⁵³Fe in the d3/2–f7/2 shell model with pairing and quadrupole forces

⁵³Fe is modelled as ten protons and eleven neutrons outside an inert ³²S core, in the finite basis of the orbits 0d3/2 and 0f7/2 at ε = 0 and 2.9 MeV. They interact only through isovector pairing of time-reversed states, with G = 0.5 MeV (so that a J = 0 pair in one orbit gains (j + ½)G), and the force −0.07 MeV·(r₁r₂/b²)² P₂(cos θ₁₂) between distinct nucleons, for oscillator orbitals of length b. Bound the ground-state energy E, the lowest of 90 levels.

Bounds are rounded outwards (lower ones down, upper ones up). Gaps come from the printed numbers.

Diagonal elements of the interaction V, in MeV:
d3/2–d3/2, J = 0…3: −1.17, −0.03, 0.10, −0.03
d3/2–f7/2, J = 2…5: −0.16, 0.05, 0.14, −0.07 (T = 0) and −0.16, 0.05, 0.14, −0.07 (T = 1)
f7/2–f7/2, J = 0…7: −2.34, −0.27, −0.16, −0.02, 0.11, 0.18, 0.11, −0.16
Between J = 0 pairs in d3/2, f7/2, V ≈ [−1.17, −1.41; −1.41, −2.34].

Average over all determinants of protons (d3/2)⁴ (f7/2)⁶, neutrons (d3/2)⁴ (f7/2)⁷. Pair counts times means of the unrounded V, isospin 0 then 1, are 10·(−0.0343) + 18·(−0.1095) for d3/2–d3/2 and 23.625·(−0.0375) + 54.375·(−0.0232) for f7/2–f7/2, with a mean of 0 for the other 104 pairs. With Σε = 37.7, this centroid gives E ≤ 33.24.

H is the sum over 210 pairs of V + (ε₁ + ε₂)/20, whose lowest eigenvalues, with their (J, T), are at least −3.090 (0⁺, 1), −0.130 (0⁺, 1), −0.035 (1⁺, 0), −0.035 (3⁺, 0) and −0.013 (2⁻, 0). So E ≥ 210·(−3.090) ≥ −648.90. By Sasaki's bound one pair state holds at most (21 − 1)/2 = 10 pairs, so filling the multiplets gives E ≥ 30·(−3.090) + 30·(−0.130) + 30·(−0.035) + 70·(−0.035) + 50·(−0.013) ≥ −100.75.

Minimizing ⟨H⟩ over two-body density matrices that obey necessary conditions gives a lower bound. Coupled to good angular momentum, the matrix has 24 entries, with ⟨T²⟩ ≥ 3/4. D, Q and G require ⟨O†O⟩ ≥ 0 for O = aa, a†a† and a†a, and T1 and T2 require ⟨O†O + OO†⟩ ≥ 0 for a†a†a† and a†a†a, in blocks labelled by the rank, parity and isospin of O. Where a row's optimum clearly violates a block not yet imposed, one is named.
conditions | blocks, largest size | E ≥ | gap | violated eigenvalue | time
D | 16, 2 | −648.90 | 23503% | G(1⁺, 0): −18 | 10 ms
DQ | 32, 2 | 25.02 | 184% | G(1⁺, 0): −0.17 | 30 ms
DG | 40, 2 | 27.84 | 87% | Q(5⁺, 0): −0.16 | 30 ms
DQG | 56, 2 | 28.93 | 49% | T2(3/2⁻, 1/2): −0.0082 | 40 ms
+T1 | 89, 7 | 28.93 | 49% | T2(3/2⁻, 1/2): −0.0082 | 70 ms
+T2 | 128, 20 | 28.99 | 47% | – | 0.2 s
From above, Hartree–Fock (0.1 s) gives 32.11 and diagonalization in the better parity sector (44 states, 50 ms) gives 30.35. So 28.99 ≤ E ≤ 30.35 MeV, with the lower bound from the +T2 row, whose own certificate isn't printed. Gaps to that upper bound are shares of 2.89 MeV, the trial state's gain below the centroid.

In the trial state, the DQG certificate's squares make up its gap of 1.42 MeV (G 83%, Q 17%). Of its 24 G blocks, these matter most. Listed, from unrounded values, are the lowest eigenvalue at the DQ optimum, the MeV lost if the block is dropped, its squares' value in the trial state, and the main transitions in its leading square.
block | eigenvalue | loss | value | transitions
(7⁺, 0) | −0.17 | 0.19 | 0.30 | 100% f7/2→f7/2
(5⁺, 0) | −0.17 | 0.18 | 0.48 | 100% f7/2→f7/2
(3⁺, 0) | −0.17 | 0.085 | 0.27 | 100% d3/2→d3/2
(1⁺, 0) | −0.17 | 0.045 | 0.02 | 100% d3/2→d3/2
(5⁻, 0) | −0.06 | 0.044 | 0.03 | 93% f7/2→d3/2, 7% d3/2→f7/2
(3⁻, 0) | −0.06 | 0.033 | 0.02 | 93% f7/2→d3/2, 7% d3/2→f7/2
(4⁻, 0) | −0.06 | 0.028 | 0.04 | 93% f7/2→d3/2, 7% d3/2→f7/2
(2⁻, 0) | −0.06 | 0.020 | 0.01 | 92% f7/2→d3/2, 8% d3/2→f7/2

The orbits' occupations (uncertified), and the number of pairs in the fullest J = 0 isotriplet, with I the total spin:
optimum | d3/2 | f7/2 | pairs | ⟨I²⟩
DQ | 7.75 | 13.25 | 5.06 | −44.2
DQG | 7.90 | 13.10 | 3.59 | 0.0
+T1 | 7.90 | 13.10 | 3.59 | 0.0
+T2 | 7.90 | 13.10 | 3.61 | 0.01
Hartree–Fock | 8.00 | 13.00 | 3.00 | 22.8
diagonalization | 7.93 | 13.07 | 3.17 | 15.8
The +T2 optimum is still no state, as an odd number of nucleons has ⟨I²⟩ ≥ 3/4.

Neighbouring nuclei, with the same H, have these two lower bounds and upper bound:
nucleus | DQG | +T2, proton number fixed exactly | E ≤
⁵¹Fe | 20.98 | 21.65 | 23.20
⁵²Fe | 24.46 | 24.86 | 24.90
⁵³Fe | 28.93 | 29.55 | 30.35
For ⁵³Fe itself, fixing the proton number sharpens the result to E ≥ 29.55 MeV. Removing a neutron from ⁵³Fe changes E by −5.49 to −4.65 MeV.